Closing an energy window from both sides: 5 electrons in 6 orbitals of AlS at 2.85 Å

AlS, with its nuclei 2.85 Å apart along z. We keep 5 electrons in 6 localized ROHF/cc-pVTZ orbitals of the doublet, and freeze the other 24. Filled in the mean field: 1 = s(S), 2 = s(Al). Half filled: 3 = σ(Al–S). Empty: 4 = px(Al), 5 = py(Al), 6 = σ*(Al–S).

H = Σ h_pq E_pq + ½ Σ (pq|rs)(E_pq E_rs − δ_qr E_ps), where E_pq = a_p†a_q + b_p†b_q, and a and b annihilate up and down electrons. Our bounds are for this finite model, defined by these rounded integrals, with h_pq = h_qp, (pq|rs) = (qp|rs) = (rs|pq) and all others zero. All energies are in millihartree.
h11 = −2046, h22 = −1376, h33 = −1532, h44 = −1118, h55 = −1118, h66 = −1177, h12 = −55, h13 = −52, h16 = 86, h23 = −116, h26 = −92, h36 = 86
(11|11) = 511, (11|22) = 180, (11|33) = 424, (11|44) = 186, (11|55) = 186, (11|66) = 260, (22|22) = 361, (22|33) = 212, (22|44) = 313, (22|55) = 313, (22|66) = 299, (33|33) = 399, (33|44) = 204, (33|55) = 204, (33|66) = 270, (44|44) = 303, (44|55) = 270, (44|66) = 264, (55|55) = 303, (55|66) = 264, (66|66) = 296
(12|12) = 3, (13|13) = 90, (14|14) = 5, (15|15) = 5, (16|16) = 25, (23|23) = 24, (24|24) = 65, (25|25) = 65, (26|26) = 52, (34|34) = 5, (35|35) = 5, (36|36) = 56, (45|45) = 17, (46|46) = 17, (56|56) = 17
(11|12) = 6, (11|13) = −11, (11|16) = −46, (11|23) = 53, (11|26) = 23, (11|36) = −99, (22|13) = 35, (22|16) = 1, (22|23) = −22, (22|26) = 6, (22|36) = 52, (33|12) = 8, (33|13) = −2, (33|16) = −26, (33|23) = 46, (33|26) = 25, (33|36) = −70, (44|12) = 1, (44|13) = 27, (44|16) = −2, (44|23) = −13, (44|26) = 15, (44|36) = 35, (55|12) = 1, (55|13) = 27, (55|16) = −2, (55|23) = −13, (55|26) = 15, (55|36) = 35, (66|12) = 6, (66|13) = 36, (66|16) = −13, (66|23) = 7, (66|26) = 20, (66|36) = 16
(12|13) = 13, (12|16) = −5, (12|23) = 6, (12|26) = 7, (13|16) = −33, (13|23) = 5, (13|26) = 11, (13|36) = 18, (14|24) = −3, (15|25) = −3, (16|23) = −7, (16|26) = −2, (16|36) = 14, (23|26) = 26, (23|36) = −19, (24|34) = −9, (24|46) = 10, (25|35) = −9, (25|56) = 10, (26|36) = −1, (34|46) = 4, (35|56) = 4

We want a narrow window on the energy E of the lowest doublet. Is the lower bound or the trial state more at fault? The variational 2-RDM (two-electron reduced density matrix) lower bound, or bootstrap, is a semidefinite program. Its unknowns are the one- and two-body moments (expectation values), and it minimizes ⟨H⟩ under conditions that the true state meets. The moments that it finds, the minimizer, need not be those of any state. They can be taken real, and averaged over spin rotations and the changes of orbitals' signs that leave H unchanged. For an open shell, averaging over rotations makes the program smaller but the bound weaker. We start with the sum rules ⟨N⟩ = 5, ⟨E_pq N⟩ = 5⟨E_pq⟩ and ⟨S²⟩ = ¾, and with ⟨O†O⟩ ≥ 0 for every O that removes two electrons (the P condition), adds two (Q) or moves one (G). At each step we try further conditions, going on to larger ones, up to a limit, if none gains much. We shortlist them by their results, and from that list keep the cheapest that gains at least three quarters as much as the best. We then try some larger trial states, and take the smallest that would gain more than that condition did. As if full CI were out of reach, we allow at most 178 coefficients.

For orbital 1, say, α1 = a1†a1, β1 = b1†b1, α1′ = 1 − α1, n1 = E11, m1 = 2 − n1, q1 = n1 − 1, S1 is its spin, and s1 and d1 project on single and double occupation. A configuration lists the number of electrons in each orbital. The upper bound comes from a cheap configuration-interaction (CI) trial state, here CI in the configurations 221000, 201200, 201020, 201002 and 211001, at −5653.193. Its main configurations, with their weights rounded down, are 221000 96.1%, 201200 1.4%, 201020 1.4%, 201002 0.46%, 211001 0.44%. We start from the minimizer's likeliest configuration, and add others, now and later, in order of their gains in perturbation theory. Numbers are computed in floating point unless they are called proved. Proved bounds are rounded outwards. Unproved energies and gains can be off by 1 in their last digit, as we round them so that they add up. Working uses the printed numbers, an expectation value given without working uses the unrounded moments, and a 0 may be a small number rounded.

Step 1. P, Q and G give −5664.620, which leaves a gap of 11.427. We show a few of the moments, rounded, in units of 10⁻⁴. We mostly pick ones that differ a lot from the trial state's, or that a test below depends on.
moment | meaning | trial state | minimizer
d4 | px(Al) doubly occupied | 146 | 204
d5 | py(Al) doubly occupied | 146 | 204
d6 | σ*(Al–S) doubly occupied | 46 | 102
s3 | σ(Al–S) singly occupied | 10000 | 9841
S3·S6 | spin correlation of σ(Al–S) and σ*(Al–S) | −27 | −114
E63 | an electron from σ(Al–S) to σ*(Al–S) | 0 | 590
E31E61 | electrons from s(S) to σ(Al–S) and from s(S) to σ*(Al–S) | 0 | 511
Against the trial state, the minimizer changes the terms of H that move no electrons by +16.03. Among the others, it saves most on moving two electrons from s(S) to σ(Al–S) and σ*(Al–S) (−3.37), then an electron from σ(Al–S) to σ*(Al–S) (−3.32), then an electron from s(Al) to σ*(Al–S) (−3.01).

Erdahl's T1 condition is ⟨O†O + OO†⟩ ≥ 0 for any sum O of products of three annihilators. The three-body terms cancel. T2 is like T1, but for products of a creator followed by two annihilators. The negative eigenvalues of the whole T1 matrix, over spin orbitals, add up to −768 in those units, with most weight on products of the orbitals 136 (22%), 126 (19%), 226 (13%) and 133 (9%). Those of T2 add up to −5808, led by 2†23 (7%), 6†36 (6%), 2†26 (5%) and 6†26 (4%).

To find the numbered tests, we scan thousands of simple inequalities at the minimizer, and pick a few that it breaks, favouring short ones with a large estimated gain.

(1) X = β3 + α4 + α5 − β4 − β5 takes integer values, so X(X − 1) ≥ 0.
⟨½X(X − 1)⟩ = ⟨β4 + β5 + β3α4 − β3β4 + β3α5 − β3β5 − α4β4 + α4α5 − β4α5 − α4β5 + β4β5 − α5β5⟩ = 206 + 206 + 60 − 91 + 60 − 91 − 204 + 1 − 0 − 0 + 1 − 204 = −56, which is impossible. The trial state gives 0.

(2) The spin of σ(Al–S) can couple to σ*(Al–S) only while that holds one electron, and S3·S6 is −¾ in a singlet and ¼ in a triplet. So S3·S6 ≥ −¾ s6.
⟨¾ s6 + S3·S6⟩ = ¾(109) + (−114) ≈ −32, which is impossible. The trial state gives 6.3.

Braces limit O to some orbitals. Three sets in braces give the orbitals for each of O's three factors. Doublet or quartet limits O to that spin. We can ask that a few orbitals have a positive reduced density matrix, with only the electron numbers and spins that the other orbitals can complete. Its higher moments are new unknowns, shared with any other condition on those orbitals.
A condition's cost is its number of Lagrange multipliers: one for an equation or inequality, and r(r + 1)/2 for each spin block with r rows, which makes 2034 for P, Q and G. Its least eigenvalue is that of its matrix at the current minimizer, in the moments' units, with a row for each distinct product of operators. Its gain is the rise in the bound when we add it and solve again. A density matrix has a row for each allowed state. Higher moments are chosen to make the least eigenvalue as large as possible, even where kept conditions share them.
To search for good orbitals for a type of condition, we estimate the gains of many choices, solve with up to three of the most promising, and list the best. Other candidates may just take the orbitals of a numbered test. In all we solve with 13 conditions, and list 8.
condition | cost | least eigenvalue | gain
(1) alone | 1 | – | 0.116
density matrix of {3,6} | 15 | −8.0 | 0.217
(2) for every choice of orbitals | 30 | – | 0.104
(1) for every choice of orbitals | 60 | – | 0.117
T2 on {2,6}†{3}{2,3,6} | 65 | −149 | 1.247
density matrix of {2,3,6} | 104 | −14 | 2.278
quartet T1 | 210 | −25 | 0.290
quartet T2 on {1,2,3,6} | 300 | −78 | 2.152
We keep the density matrix of {2,3,6}, and the gap falls to 9.149.

We can also lower the upper bound. The trial state has 6 coefficients, one for each spin-adapted configuration, and we try some with more.
trial state | coefficients | fall in energy
the same CI with 202001, 022001, 121001, 112001, 210200, 210020, 021002 and 212000 added | 16 | 4.818
CI with a fixed number of electrons in each group of orbitals (2 in {1,6}, 2 in {2,5}, 1 in {3,4}) | 34 | −11.546
CISD (up to two electrons moved from 221000) | 87 | 5.411
CISDT (up to three electrons moved from 221000) | 172 | 5.515
We move to the same CI with 202001, 022001, 121001, 112001, 210200, 210020, 021002 and 212000 added, at −5658.011, and the gap falls to 4.331.

Step 2.
moment | meaning | trial state | minimizer
s3 | σ(Al–S) singly occupied | 9939 | 9856
m1m2 | holes in s(S) times holes in s(Al) | 6 | 142
m1n6 | holes in s(S) times electrons in σ*(Al–S) | 38 | 167
S3·S4 | spin correlation of σ(Al–S) and px(Al) | 0 | 18
E31E61 | electrons from s(S) to σ(Al–S) and from s(S) to σ*(Al–S) | 248 | 522

The negative eigenvalues of T1 add up to −503, led by 126 (18%), 226 (15%), 136 (12%) and 224 (9%). Those of T2 add up to −2892, led by 2†16 (4%), 1†13 (4%), 1†16 (3%) and 4†26 (3%).

(3) Let T = S4 + S5, the spin of px(Al) and py(Al), and R = S − T. They must couple to spin ½, so T·S = ½(S² + T² − R²) is 0 if T² = 0, and otherwise has these ranges: T² = ¾, −¼ to ¾; T² = 2, −½ to 1. So T² − T·S ≥ 0.
⟨T·R⟩ = ⟨S1·S4 + S2·S4 + S3·S4 + S4·S6 + S1·S5 + S2·S5 + S3·S5 + S5·S6⟩ = −2 + 3 + 18 + 8 + (−2) + 3 + 18 + 8 = 54
With T·S = T² + T·R, ⟨T² − T·S⟩ = ⟨−T·R⟩ = −54, which is impossible. The trial state gives 0.

(4) This tests the amplitude for moving a pair from s(Al) to σ*(Al–S) with the T1 operators u = a1a6b6 and v = a1a2b2, writing (u,v) for ⟨u†v + vu†⟩.
(u,u) = ⟨α1α6β6 + α1′α6′β6′⟩ = ⟨α1′ − α1′α6 − α1′β6 + α6β6⟩ = 49 − 46 − 38 + 88 = 53
(v,v) = ⟨α1α2β2 + α1′α2′β2′⟩ = ⟨1 − α1′ − α2′ − β2′ + α1′α2′ + α1′β2′ + α2′β2′⟩ = 10000 − 49 − 461 − 461 + 34 + 37 + 408 = 9508
(u,v) = ⟨a6†b6†b2a2⟩ = −799
For O = 12u + v, (O,O) = 144(53) + 9508 + 24(−799) = −2036, which is impossible. The trial state gives 54.

We solve with 13 conditions, and list 9.
condition | cost | least eigenvalue | gain
(3) alone | 1 | – | 0.446
T1 on {1}{2,6}{2,6} | 11 | −14 | 0.175
(3) for every choice of orbitals | 15 | – | 0.446
quartet T2 on {1,3,6} | 45 | −18 | 0.226
density matrix of {1,2,6} | 104 | −1.5 | 0.538
quartet T1 | 210 | −6.3 | 0.019
quartet T2 on {1,2,3,6} | 300 | −33 | 0.795
density matrices of {1,2,6}, {1,3,6} and {3,4,5} | 312 | −2.7 | 2.072
T2 on {1,6}†{1,3,6}{2,3,6} | 484 | −25 | 0.541
We keep the density matrices of {1,2,6}, {1,3,6} and {3,4,5}, and the gap falls to 2.259.

trial state | coefficients | fall in energy
the same CI with 111200 and 111020 added | 20 | 0.278
the same CI with 111200, 111020, 220001 and 120002 added | 22 | 0.483
the same CI with 111200, 111020, 220001, 120002, 111002, 101201, 101021, 002201 and 002021 added | 30 | 0.605
CISDT (up to three electrons moved from 221000) | 172 | 0.697
The condition gained more, so the trial state stays.

Step 3.
moment | meaning | trial state | minimizer
d5 | py(Al) doubly occupied | 154 | 172
q3 | excess electrons in σ(Al–S) | 26 | −21
s3 | σ(Al–S) singly occupied | 9939 | 9881
S5·S6 | spin correlation of py(Al) and σ*(Al–S) | 0 | 10
E32 | an electron from s(Al) to σ(Al–S) | 431 | 410
Against the trial state, the minimizer changes the terms of H that move no electrons by +4.41. Among the others, it saves most on moving an electron from s(Al) to σ(Al–S) (−0.83), then two electrons from s(S) to σ(Al–S) and σ*(Al–S) (−0.73), then an electron from s(S) to σ*(Al–S) (−0.66).

The negative eigenvalues of T1 add up to −140, led by 226 (26%), 224 (17%), 225 (17%) and 136 (10%). Those of T2 add up to −973, led by 2†16 (5%), 2†14 (4%), 2†15 (4%) and 1†22 (4%).

(5) W = S2·S5 − 3 S5·S6 vanishes unless py(Al) has an unpaired electron. If only orbital 2 has one too, W ≥ −¾, and if only 6 has, W ≥ −¾. If both have, W is −½ in the quartet and ½ ± ½√13 in the doublets. So, rounding down, W ≥ −(11/8) s5.
⟨(11/8) s5 + S2·S5 − 3 S5·S6⟩ = (11/8)(5) + 0 − 3(10) ≈ −23.1, which is impossible. The trial state gives 0.

(6) While py(Al) holds one electron, the other orbitals have spin 0 or 1, to make ½ in all. Then S5·S = ½(S² + S5² − (S − S5)²) is ¾ or −¼. So S5·S ≤ ¾ s5.
⟨S5·S⟩ = ⟨¾ s5 + S1·S5 + S2·S5 + S3·S5 + S4·S5 + S5·S6⟩ = ¾(5) + 2 + 0 + 1 + 1 + 10 = 17.75
⟨¾ s5 − S5·S⟩ = ¾(5) − 17.75 = −14, which is impossible. The trial state gives 0.

We solve with 22 conditions, and list 9. From a long list like this one we also drop some at random, but never the best of all.
condition | cost | least eigenvalue | gain
(6) alone | 1 | – | 0.034
(6) for every choice of orbitals | 6 | – | 0.118
density matrix of {2,5,6} | 104 | −1.1 | 0.014
density matrix of {4,5,6} | 104 | −1.1 | 0.065
quartet T2 on {1,2,3,6} | 300 | −9.5 | 0.122
density matrix of {1,2,3,6} | 846 | −0.88 | 1.324
T1 on {1,2,3,4,6} | 875 | −15 | 0.262
density matrices of {1,2,3,6} and {3,4,5,6} | 1692 | −0.88 | 1.359
all of T1 | 2695 | −23 | 0.495
We keep the density matrix of {1,2,3,6}, and the gap falls to 0.935.

trial state | coefficients | fall in energy
the same CI with 111200 and 111020 added | 20 | 0.278
the same CI with 111200, 111020, 220001 and 120002 added | 22 | 0.483
the same CI with 111200, 111020, 220001, 120002, 111002, 101201, 101021, 002201 and 002021 added | 30 | 0.605
CISD (up to two electrons moved from 221000) | 87 | 0.593
The condition gained more, so the trial state stays.

Step 4.
moment | meaning | trial state | minimizer
q3 | excess electrons in σ(Al–S) | 26 | −14
s3 | σ(Al–S) singly occupied | 9939 | 9894
m2q3 | holes in s(Al) times excess electrons in σ(Al–S) | 39 | −18
E21 | an electron from s(S) to s(Al) | 21 | 79
E42² | a pair from s(Al) to px(Al) | −2350 | −2416

The negative eigenvalues of T1 add up to −42, led by 224 (37%), 225 (37%), 226 (14%) and 126 (4%). Those of T2 add up to −149, led by 3†23 (7%), 4†24 (6%), 5†25 (6%) and 2†22 (5%).

T2′ extends T2 by letting each of its two squares add its own single annihilators, on any of the same orbitals, to O.
We solve with 11 conditions, and list 8.
condition | cost | least eigenvalue | gain
quartet T1 | 210 | 2.7 | 0.000
density matrix of {1,2,3,5} | 846 | −0.31 | 0.092
T1 on {2,3,4,5,6} | 875 | −8.3 | 0.034
density matrices of {1,2,3,6} and {3,4,5,6} | 1692 | −0.08 | 0.035
density matrices of {1,2,3,5} and {2,3,4,5} | 1692 | −0.31 | 0.125
all of T1 | 2695 | −8.5 | 0.036
quartet T2 | 4095 | −1.5 | 0.020
T2′ on {2,3,4,6}†{1,2,3,4,5,6}{1,2,3,4,5,6} | 14076 | −34 | 0.086
The last addition has cut the gain of the density matrices of {1,2,3,6} and {3,4,5,6} from 1.359 to 0.035. We keep the density matrices of {1,2,3,5} and {2,3,4,5}, and the gap falls to 0.810.

trial state | coefficients | fall in energy
the same CI with 111200, 111020, 220001 and 120002 added | 22 | 0.483
CISD (up to two electrons moved from 221000) | 87 | 0.593
multireference CISD (up to two electrons moved from 221000 or 201200) | 130 | 0.676
CISDT (up to three electrons moved from 221000) | 172 | 0.697
We move to the same CI with 111200, 111020, 220001 and 120002 added, at −5658.494, and the gap falls to 0.327.

We stop here, as the conditions' gains have become small next to their total so far.

These four additions cost 2954. Leaving out each addition in turn would lose 0.000, 0.000, 1.121 and 0.125. So the density matrices of {1,2,6}, {1,3,6} and {3,4,5}, for one, could now be dropped. For comparison, with the last trial state, P, Q and G would leave 2.887 with all of T1 at a cost of 2695, or 0.358 with all of T2′ at a cost of 30201.

For the member of the multiplet with Sz = S, which S₊ annihilates, instead of the average over rotations, P, Q and G alone would cost 5772 and leave an energy gap of 1.388.

For the conditions that we kept, the Lagrange multipliers write H as a constant plus terms with nonnegative expectation values (a sum-of-squares certificate, too long to print). Rounding them and the trial state, checking in exact arithmetic and rounding the result outwards proves −5658.822 ≤ E ≤ −5658.493.
Evaluating the certificate in the trial state shows where the remaining gap is, rounded so as to add up: 0.040 in P, 0.054 in Q, 0.005 in G, 0.010 in the density matrix of {2,3,6}, 0.026 in the density matrices of {1,2,6}, {1,3,6} and {3,4,5}, 0.137 in the density matrix of {1,2,3,6} and 0.055 in the density matrices of {1,2,3,5} and {2,3,4,5}. Full CI, which is affordable here, gives −5658.786, so 0.292 of the gap is the trial state's own error.